The lowest π level of charges 2 and −1 at R = 4.4, by local energies

In atomic units and in the 3D continuum, one electron has h = −∇²/2 − 2/r₁ + 1/r₂, with the two centres fixed 4.4 apart. Bound its lowest energy E with angular momentum 1 about the axis.

Final and intermediate bounds are rounded outwards (lower ones down, upper ones up), with their coefficients and those of P rounded in the safe direction. Gaps come from the printed bounds.

1. One centre. Dropping 1/r₂ leaves an atom, whose lowest level here has n = 2: E ≥ −2²/8 = −0.5.

2. Separation. Put ξ = (r₁ + r₂)/4.4, η = (r₂ − r₁)/4.4, x = (1 − η)/2 and ψ = ρe^(iφ)·(ξ + c)^σ·e^(βη − pξ)P(x), with σ = 4.4/(2p) − 2. Then hψ/ψ + 2p²/4.4² = (GP/P − f)/(2r₁r₂), where y = 1/(ξ + c),
f = σ[2pc + σ + 3 − 2(p(c² − 1) + c(σ + 1))y + (σ − 1)(c² − 1)y²] and GP = x(1 − x)(4(p² − β²)P + 4βP′ − P″) + (1 − 2x)((4β − 13.2)P − 2P′).
By Barta's inequality, P > 0 and GP ≥ P·max f prove that h, at angular momentum 1, is at least −2p²/R², with R the distance between the centres. P comes from the power series, and a polynomial is nonnegative on [0, 1] if its coefficients' running sums are. Here ρ and φ are cylindrical coordinates.
At p = 1.83, σ = 4.4/3.66 − 2 ≈ −0.79781, and c = 0.96 gives f ≤ −4.560 + 0.081y − 0.112y² ≤ −4.545 for 0 < y ≤ 1/1.96.
With β = 2.2, P = 1 has GP + 4.545P = 0.145 + 2.8356x + 5.9644x², with running sums 0.145, 2.9806, 8.945.
So E ≥ −2·1.83²/4.4² ≥ −0.345961.
At p = 1.72, σ = 4.4/3.44 − 2 ≈ −0.72093, and c = 0.94 gives f ≤ −3.974 + 0.090y − 0.144y² ≤ −3.959 for 0 < y ≤ 1/1.94.
With β = 1.9, P = 1 − 0.821x has GP + 3.959P = 0.001 + 0.417261x + 1.7906544x² − 2.1398544x³, with running sums 0.001, 0.418261, 2.2089154, 0.069061.
So E ≥ −2·1.72²/4.4² = −1849/6050 ≥ −0.305620.
At p = 1.704, σ = 4.4/3.408 − 2 ≈ −0.70892, and c = 0.94 gives f ≤ −3.8952 + 0.1068y − 0.1410y² ≤ −3.8749 for 0 < y ≤ 1/1.94.
With β = 2.1, P = 1 − 0.463x − 0.29x² has GP + 3.8749P = 0.0009 + 0.0015853x + 0.756038168x² + 1.045582272x³ − 1.74740544x⁴, with running sums 0.0009, 0.0024853, 0.758523468, 1.80410574, 0.0567003.
So E ≥ −2·1.704²/4.4² ≥ −0.299961.
At p = 1.7, σ = 4.4/3.4 − 2 ≈ −0.70588, and c = 0.94 gives f ≤ −3.8753 + 0.1110y − 0.1401y² ≤ −3.8533 for 0 < y ≤ 1/1.94.
With β = 2.4, P = 1 + 0.126x − 0.423x² − 0.227x³ has GP + 3.8533P = 0.0013 + 0.0035158x − 0.0036259x² + 0.6974209x³ + 2.65312x⁴ − 2.60596x⁵, with running sums 0.0013, 0.0048158, 0.0011899, 0.6986108, 3.3517308, 0.7457708.
So E ≥ −2·1.7²/4.4² = −289/968 ≥ −0.298554.
At p = 1.6975, σ = 4.4/3.395 − 2 ≈ −0.70398, and c = 0.94 gives f ≤ −3.86294 + 0.11359y − 0.13962y² ≤ −3.83983 for 0 < y ≤ 1/1.94.
With β = 1.9, P = 1 − 0.8801x − 0.0624x² + 0.0706x³ + 0.0311x⁴ has GP + 3.83983P = 0.00003 + 0.000390617x + 0.0003590055x² + 0.0010546405x³ + 0.554980038x⁴ − 0.4820179875x⁵ + 0.0906246225x⁶, with running sums 0.00003, 0.000420617, 0.0007796225, 0.001834263, 0.556814301, 0.0747963135, 0.165420936.
So E ≥ −2·1.6975²/4.4² ≥ −0.297677.

3. A trial state. Take ρe^(iφ)·e^(−1.94ξ)Y with Y = 1 + 3η + 4.8η² + 3.2η³. The volume element is (ξ² − η²)dξ dη. So for charges Z₁ and Z₂ and a decay rate w in ξ, ⟨h⟩ = 2⟨w²(ξ² − 1) + (1 − η²)Y′²/Y² − R(Z₁ + Z₂)ξ − R(Z₁ − Z₂)η⟩/(R²⟨ξ² − η²⟩), with separate averages over ξ and η. The prefactor is harmonic, so it only changes the weights. The weight (ξ² − 1)e^(−3.88ξ) on ξ > 1 gives ⟨ξ⟩ = 18559/11834 and ⟨ξ²⟩ ≈ 2.616781. Also
Y² = 1 + 6η + 18.6η² + 35.2η³ + 42.24η⁴ + 30.72η⁵ + 10.24η⁶ and (1 − η²)Y′² = 9 + 57.6η + 140.76η² + 126.72η³ − 57.6η⁴ − 184.32η⁵ − 92.16η⁶.
The weight (1 − η²)Y² has mean 46348/7875 on |η| < 1, and gives ⟨η⟩ = 7455/11587, ⟨η²⟩ ≈ 0.4662357 and ⟨(1 − η²)Y′²/Y²⟩ = 36522/11587. So
⟨h⟩ ≈ 2(1.94²·1.616781 + 3.151981 − 4.4·1.568278 − 13.2·0.6433935)/(4.4²(2.616781 − 0.4662357)), and ⟨h⟩ ≤ −0.295731.

Result: −0.297677 ≤ E ≤ −0.295731. Relative to the trial state's total binding, 0.295731, the gaps are 69.1% (one centre), 17.0% (P of degree 0), 3.3% (P of degree 1), 1.4% (P of degree 2), 0.95% (P of degree 3) and 0.66% (P of degree 4). Numerical separation gives −0.297477 (uncertified), 0.0002 above the lower bound and 0.001746 below the upper. At p = 1.6975, the best functions of ξ and η would have max f ≈ −3.840301 and min GP/P ≈ −3.836189 (uncertified), where the proof has −3.83983 for both.
With the centres' own energy −2/4.4, the total lies between −0.752223 and −0.750276, at least 0.250276 below the separated limit −1/2.

Second case. One electron has h = −∇²/2 − 2/r₁ + 1/r₂, with the two centres fixed 6.6 apart.

1. One centre. As in the last case.

2. Separation. Put ξ = (r₁ + r₂)/6.6, η = (r₂ − r₁)/6.6, x = (1 − η)/2 and ψ = ρe^(iφ)·(ξ + c)^σ·e^(βη − pξ)P(x), with σ = 6.6/(2p) − 2. Then hψ/ψ + 2p²/6.6² = (GP/P − f)/(2r₁r₂), where y = 1/(ξ + c),
f = σ[2pc + σ + 3 − 2(p(c² − 1) + c(σ + 1))y + (σ − 1)(c² − 1)y²] and GP = x(1 − x)(4(p² − β²)P + 4βP′ − P″) + (1 − 2x)((4β − 19.8)P − 2P′).
At p = 2.89, σ = 6.6/5.78 − 2 ≈ −0.85813, and c = 0.98 gives f ≤ −6.698 + 0.043y − 0.063y² ≤ −6.690 for 0 < y ≤ 1/1.98.
With β = 3.4, P = 1 has GP + 6.690P = 0.49 − 0.4316x + 12.8316x², with running sums 0.49, 0.0584, 12.89.
So E ≥ −2·2.89²/6.6² ≥ −0.383476.
At p = 2.81, σ = 6.6/5.62 − 2 ≈ −0.82562, and c = 0.98 gives f ≤ −6.342 + 0.099y − 0.059y² ≤ −6.307 for 0 < y ≤ 1/1.98.
With β = 3, P = 1 − 0.75x has GP + 6.307P = 0.007 + 0.30415x + 5.0273x² − 3.3117x³, with running sums 0.007, 0.31115, 5.33845, 2.02675.
So E ≥ −2·2.81²/6.6² ≥ −0.362540.
At p = 2.787, σ = 6.6/5.574 − 2 ≈ −0.81593, and c = 0.975 gives f ≤ −6.2163 + 0.0684y − 0.0731y² ≤ −6.2002 for 0 < y ≤ 1/1.975.
With β = 3.2, P = 1 − 0.4x − 0.382x² has GP + 6.2002P = 0.0002 + 0.001396x + 0.0730572x² + 4.253170568x³ − 3.778180168x⁴, with running sums 0.0002, 0.001596, 0.0746532, 4.327823768, 0.5496436.
So E ≥ −2·2.787²/6.6² ≥ −0.356629.
At p = 2.785, σ = 6.6/5.57 − 2 ≈ −0.81508, and c = 0.974 gives f ≤ −6.2028 + 0.0606y − 0.0759y² ≤ −6.1907 for 0 < y ≤ 1/1.974.
With β = 3.5, P = 1 + 0.195x − 0.465x² − 0.321x³ has GP + 6.1907P = 0.0007 + 0.0010865x + 0.00228x² + 0.1041513x³ + 7.1699856x⁴ − 5.7700071x⁵, with running sums 0.0007, 0.0017865, 0.0040665, 0.1082178, 7.2782034, 1.5081963.
So E ≥ −2·2.785²/6.6² ≥ −0.356117.

3. A trial state. Take ρe^(iφ)·e^(−3.1ξ)Y with Y = 1 + 3η + 6η² + 12η³ + 9η⁴. The weight (ξ² − 1)e^(−6.2ξ) on ξ > 1 gives ⟨ξ⟩ = 1501/1116 and ⟨ξ²⟩ = 16154/8649. Also
Y² = 1 + 6η + 21η² + 60η³ + 126η⁴ + 198η⁵ + 252η⁶ + 216η⁷ + 81η⁸ and (1 − η²)Y′² = 9 + 72η + 351η² + 1008η³ + 1800η⁴ + 1512η⁵ − 864η⁶ − 2592η⁷ − 1296η⁸.
The weight (1 − η²)Y² has mean 670/33 on |η| < 1, and gives ⟨η⟩ = 8592/11725, ⟨η²⟩ = 37/65 and ⟨(1 − η²)Y′²/Y²⟩ = 58932/11725. So
⟨h⟩ ≈ 2(3.1²·0.8677304 + 5.0261834 − 6.6·1.3449821 − 19.8·0.73279318)/(6.6²(1.8677304 − 0.56923077)), and ⟨h⟩ ≤ −0.354336.

Result: −0.356117 ≤ E ≤ −0.354336. Relative to the trial state's total binding, 0.354336, the gaps are 41.1% (one centre), 8.2% (P of degree 0), 2.3% (P of degree 1), 0.65% (P of degree 2) and 0.50% (P of degree 3). Numerical separation gives −0.355697 (uncertified). At p = 2.785, the best functions of ξ and η would have max f ≈ −6.19099 and min GP/P ≈ −6.17923 (uncertified), where the proof has −6.1907 for both.
With the centres' own energy −2/6.6, the total lies between −0.659148 and −0.657366, at least 0.157366 below the separated limit −1/2.